Free energy of the repulsive lattice gas on the face-centred cubic lattice

The infinite face-centred cubic lattice has a site at each integer (x,y,z). Bonds join sites that differ by (1,0,0), (0,1,0), (0,0,1), (1,−1,0), (1,0,−1) or (0,1,−1). Each site holds n = 0 or 1 particles. The Boltzmann weight has a factor (1/3)^(nᵢnⱼ) for each bond and (1/2)^nᵢ for each site. Z sums these weights on a box of N sites with free boundaries. Bound p = lim (ln Z)/N, which is −βf per site.

Bounds are rounded outwards (lower ones down, upper ones up). Gaps and percentages come from the printed numbers.

Give the states 0, 1 independent probabilities (8/9, 1/9) on every site. By Gibbs–Bogoliubov, p is at least any state's entropy plus its mean log weight, here 0.3488 + (2/27) ln(1/3) + (1/9) ln(1/2), so p ≥ 0.1904.

Order the sites by z, then y, then x, and write the weight as a product of one factor W per site, which depends on that site and on a few earlier ones, its shield. Summing over the last site turns its W into a number R(shield), and so on backwards, so each site multiplies Z by between min R and max R. Moving a positive factor from some sites in one W to their translates in another leaves p unchanged, and can make R more even. Site 0 is the origin, and its shield is the first k of 1, 2, … = (−1,0,0), (1,−1,0), (0,−1,0), (0,1,−1), (1,0,−1), (0,0,−1), (1,1,−1), (2,−1,0), (0,2,−1), (−1,2,−1), (−1,1,−1), (2,0,−1), (1,2,−1), (2,1,−1).

With nothing moved, only the sites that interact with site 0 matter.
W = (1/3)^(n₀n₁ + n₀n₂ + n₀n₃ + n₀n₄ + n₀n₅ + n₀n₆) · (1/2)^n₀. The 64 sums run from R(111111) = 1 + 0.001 = 1.001 to R(000000) = 1 + 0.500 = 1.500.
Hence, rounding outwards, 1.000 ≤ e^p ≤ 1.500, and 0.000 ≤ p ≤ 0.406.

At k = 6, move factors from 2 to 0; 3 to 0; 4 to 0; 5 to 0 and 6 to 0.
W = (1/3)^(n₀n₁ + n₀n₂ + n₀n₃ + n₀n₄ + n₀n₅ + n₀n₆) · (1/2)^n₀ · (15/16)^(5n₀ − n₂ − n₃ − n₄ − n₅ − n₆). The 64 sums run from R(100001) = 1.067 + 0.043 = 1.110 to R(011111) = 1.381 + 0.002 = 1.383.
Hence, rounding outwards, 1.109 ≤ e^p ≤ 1.383, and 0.103 ≤ p ≤ 0.325.

Next, arbitrary moved factors are optimized for each side separately, the lower one by a local search. The upper bound is then the Markov entropy decomposition, which replaces the entropy per site by that of a site given its shield. Gaps are relative to Δ = p + 1.3013, the gain over uniformly random states, which is 1.52 at the midpoint of the best bounds.
k | shield states | p ≥ | p ≤ | gap/Δ | time
6 | 64 | 0.209 | 0.244 | 2.3% | 0.3 s
7 | 128 | 0.210 | 0.240 | 2.0% | 0.6 s
8 | 256 | 0.210 | 0.240 | 2.0% | 0.6 s
9 | 512 | 0.210 | 0.233 | 1.5% | 1 s
10 | 1,024 | 0.210 | 0.233 | 1.5% | 1 s
11 | 2,048 | 0.210 | 0.226 | 1.1% | 3 s
12 | 4,096 | 0.2107 | 0.2200 | 0.61% | 3 s
13 | 8,192 | 0.2107 | 0.2198 | 0.60% | 12 s
14 | 16,384 | 0.2107 | 0.2195 | 0.58% | 37 s

Adding (2,0,−1) at k = 12 divides the gap by 1.7, while adding (2,−1,0) at k = 8 doesn't change it to the digits shown. The Bethe approximation, 0.2223, lies 0.18% of Δ above the best upper bound. At k = 9, the upper bound is 0.406 with nothing moved, 0.313 with one-site factors and 0.233 with pairs, as with all factors.

The local distribution that attains the k = 14 upper bound has, uncertified, ⟨nᵢnⱼ⟩ = 0.007 and ⟨nᵢ⟩ = 0.128, against 0.012 and 0.111 in the product state. With the weight (1/2)^(nᵢ) changed to w^(nᵢ), the bounds on p are these.
w | product state ≥ | k = 9 ≥ | k = 9 ≤
1/5 | 0.108 | 0.1197 | 0.1289
1/3 | 0.150 | 0.165 | 0.182
2/5 | 0.167 | 0.184 | 0.204
1/2 | 0.190 | 0.210 | 0.233
3/5 | 0.210 | 0.231 | 0.259
2/3 | 0.223 | 0.245 | 0.275
4/5 | 0.245 | 0.269 | 0.303